The minimal polynomial of five Pauli strings on three qubits

Each site has a spin ½ with Pauli matrices X, Y, Z, and a string is a product of these. Without writing a matrix, find the lowest eigenvalue E₀ of
  (a) H = −2Y₁ + X₁X₂ + Z₁Z₃ + X₁Z₂Z₃ − 2X₁Z₂Y₃
  (b) H = 4Y₁ − X₁X₂ + 3Z₁Z₃ + 3X₁Z₂Z₃ − 3X₁Z₂Y₃
  (c) H = −3Y₁ + 2X₁X₂ − Z₁Z₃ + 3X₁Z₂Z₃ − X₁Z₂Y₃
  (d) H = 2Y₁ − 2X₁X₂ + 2Z₁Z₃ + X₁Z₂Z₃ + X₁Z₂Y₃

(a) In H², only commuting pairs leave cross terms:
  2(Z₁Z₃)(−2X₁Z₂Y₃) = −4Y₁Z₂X₃
Multiplying on,
  H² = 11 − 4Y₁Z₂X₃
  H³ = −22Y₁ + 11X₁X₂ + 19Z₁Z₃ + 11X₁Z₂Z₃ − 26X₁Z₂Y₃ + 8Z₂X₃ − 4Z₁Y₂X₃ + 4Z₁Y₃
  H⁴ = 137 − 88Y₁Z₂X₃

Try H⁴ = a + bH + cH² + dH³. Four of the coefficients require
  Y₁Z₂X₃: −4c = −88
  Z₂X₃: 8d = 0
  constant: a + 11c = 137
  Y₁: −2b − 22d = 0
The only solution is a = −105, b = 0, c = 22, d = 0, and it fits every string. No lower degree works, so the eigenvalues are exactly the roots of x⁴ − 22x² + 105 = (x² − 15)(x² − 7). The factor x² − 15 first vanishes at −√15 ≈ −3.87 and x² − 7 first vanishes at −√7 ≈ −2.65. The lowest root is −√15 ≈ −3.8730.

Dividing out that root leaves q(x) = x³ − √15 x² − 7x + 7√15, with q(E₀) = −16√15, and the projector on the lowest level is
  q(H)/q(E₀) = (1/4)[1 + (2√15/15)Y₁ − (√15/15)X₁X₂ − (√15/5)Z₁Z₃ − (√15/15)X₁Z₂Z₃ + (√15/5)X₁Z₂Y₃ − Y₁Z₂X₃ − (2√15/15)Z₂X₃ + (√15/15)Z₁Y₂X₃ − (√15/15)Z₁Y₃].
Its trace is 8·(1/4) = 2, the number of ground states, and each coefficient in the bracket is that string's mean over them. As a check, ⟨H⟩ = −2·(2√15/15) − √15/15 − √15/5 − √15/15 − 2·(√15/5) = −√15.

(b) The cross terms are
  2(3Z₁Z₃)(−3X₁Z₂Y₃) = −18Y₁Z₂X₃
Multiplying on,
  H² = 44 − 18Y₁Z₂X₃
  H³ = 176Y₁ − 44X₁X₂ + 186Z₁Z₃ + 132X₁Z₂Z₃ − 186X₁Z₂Y₃ − 72Z₂X₃ + 18Z₁Y₂X₃ + 54Z₁Y₃
  H⁴ = 2260 − 1584Y₁Z₂X₃

Try H⁴ = a + bH + cH² + dH³. Four of the coefficients require
  Y₁Z₂X₃: −18c = −1584
  Z₂X₃: −72d = 0
  constant: a + 44c = 2260
  Y₁: 4b + 176d = 0
The only solution is a = −1612, b = 0, c = 88, d = 0, which fits every string and gives x⁴ − 88x² + 1612 = (x² − 62)(x² − 26). The factor x² − 62 first vanishes at −√62 ≈ −7.87 and x² − 26 first vanishes at −√26 ≈ −5.10. The lowest root is −√62 ≈ −7.8740.

Now q(x) = x³ − √62 x² − 26x + 26√62, with q(E₀) = −72√62, and
  q(H)/q(E₀) = (1/4)[1 − (2√62/31)Y₁ + (√62/62)X₁X₂ − (3√62/31)Z₁Z₃ − (3√62/62)X₁Z₂Z₃ + (3√62/31)X₁Z₂Y₃ − Y₁Z₂X₃ + (2√62/31)Z₂X₃ − (√62/62)Z₁Y₂X₃ − (3√62/62)Z₁Y₃].
Its trace is 8·(1/4) = 2. As a check, ⟨H⟩ = 4·(−2√62/31) − √62/62 + 3·(−3√62/31) + 3·(−3√62/62) − 3·(3√62/31) = −√62.

(c) The cross terms are
  2(−Z₁Z₃)(−X₁Z₂Y₃) = 2Y₁Z₂X₃
Multiplying on,
  H² = 24 + 2Y₁Z₂X₃
  H³ = −72Y₁ + 48X₁X₂ − 26Z₁Z₃ + 72X₁Z₂Z₃ − 26X₁Z₂Y₃ − 6Z₂X₃ + 4Z₁Y₂X₃ − 6Z₁Y₃
  H⁴ = 580 + 96Y₁Z₂X₃

Try H⁴ = a + bH + cH² + dH³. Four of the coefficients require
  Y₁Z₂X₃: 2c = 96
  Z₂X₃: −6d = 0
  constant: a + 24c = 580
  Y₁: −3b − 72d = 0
The only solution is a = −572, b = 0, c = 48, d = 0, which fits every string and gives x⁴ − 48x² + 572 = (x² − 26)(x² − 22). The factor x² − 26 first vanishes at −√26 ≈ −5.10 and x² − 22 first vanishes at −√22 ≈ −4.69. The lowest root is −√26 ≈ −5.0990.

Now q(x) = x³ − √26 x² − 22x + 22√26, with q(E₀) = −8√26, and
  q(H)/q(E₀) = (1/4)[1 + (3√26/26)Y₁ − (√26/13)X₁X₂ + (√26/13)Z₁Z₃ − (3√26/26)X₁Z₂Z₃ + (√26/13)X₁Z₂Y₃ + Y₁Z₂X₃ + (3√26/26)Z₂X₃ − (√26/13)Z₁Y₂X₃ + (3√26/26)Z₁Y₃].
Its trace is 8·(1/4) = 2. As a check, ⟨H⟩ = −3·(3√26/26) + 2·(−√26/13) − √26/13 + 3·(−3√26/26) − √26/13 = −√26.

(d) The cross terms are
  2(2Z₁Z₃)(X₁Z₂Y₃) = 4Y₁Z₂X₃
Multiplying on,
  H² = 14 + 4Y₁Z₂X₃
  H³ = 28Y₁ − 28X₁X₂ + 32Z₁Z₃ + 14X₁Z₂Z₃ + 22X₁Z₂Y₃ + 8Z₂X₃ − 8Z₁Y₂X₃ − 4Z₁Y₃
  H⁴ = 212 + 112Y₁Z₂X₃

Try H⁴ = a + bH + cH² + dH³. Four of the coefficients require
  Y₁Z₂X₃: 4c = 112
  Z₂X₃: 8d = 0
  constant: a + 14c = 212
  Y₁: 2b + 28d = 0
The only solution is a = −180, b = 0, c = 28, d = 0, which fits every string and gives x⁴ − 28x² + 180 = (x² − 18)(x² − 10). The factor x² − 18 first vanishes at −3√2 ≈ −4.24 and x² − 10 first vanishes at −√10 ≈ −3.16. The lowest root is −3√2 ≈ −4.2426.

Now q(x) = x³ − 3√2 x² − 10x + 30√2, with q(E₀) = −48√2, and
  q(H)/q(E₀) = (1/4)[1 − (√2/3)Y₁ + (√2/3)X₁X₂ − (√2/2)Z₁Z₃ − (√2/6)X₁Z₂Z₃ − (√2/2)X₁Z₂Y₃ + Y₁Z₂X₃ − (√2/3)Z₂X₃ + (√2/3)Z₁Y₂X₃ + (√2/6)Z₁Y₃].
Its trace is 8·(1/4) = 2. As a check, ⟨H⟩ = 2·(−√2/3) − 2·(√2/3) + 2·(−√2/2) − √2/6 − √2/2 = −3√2.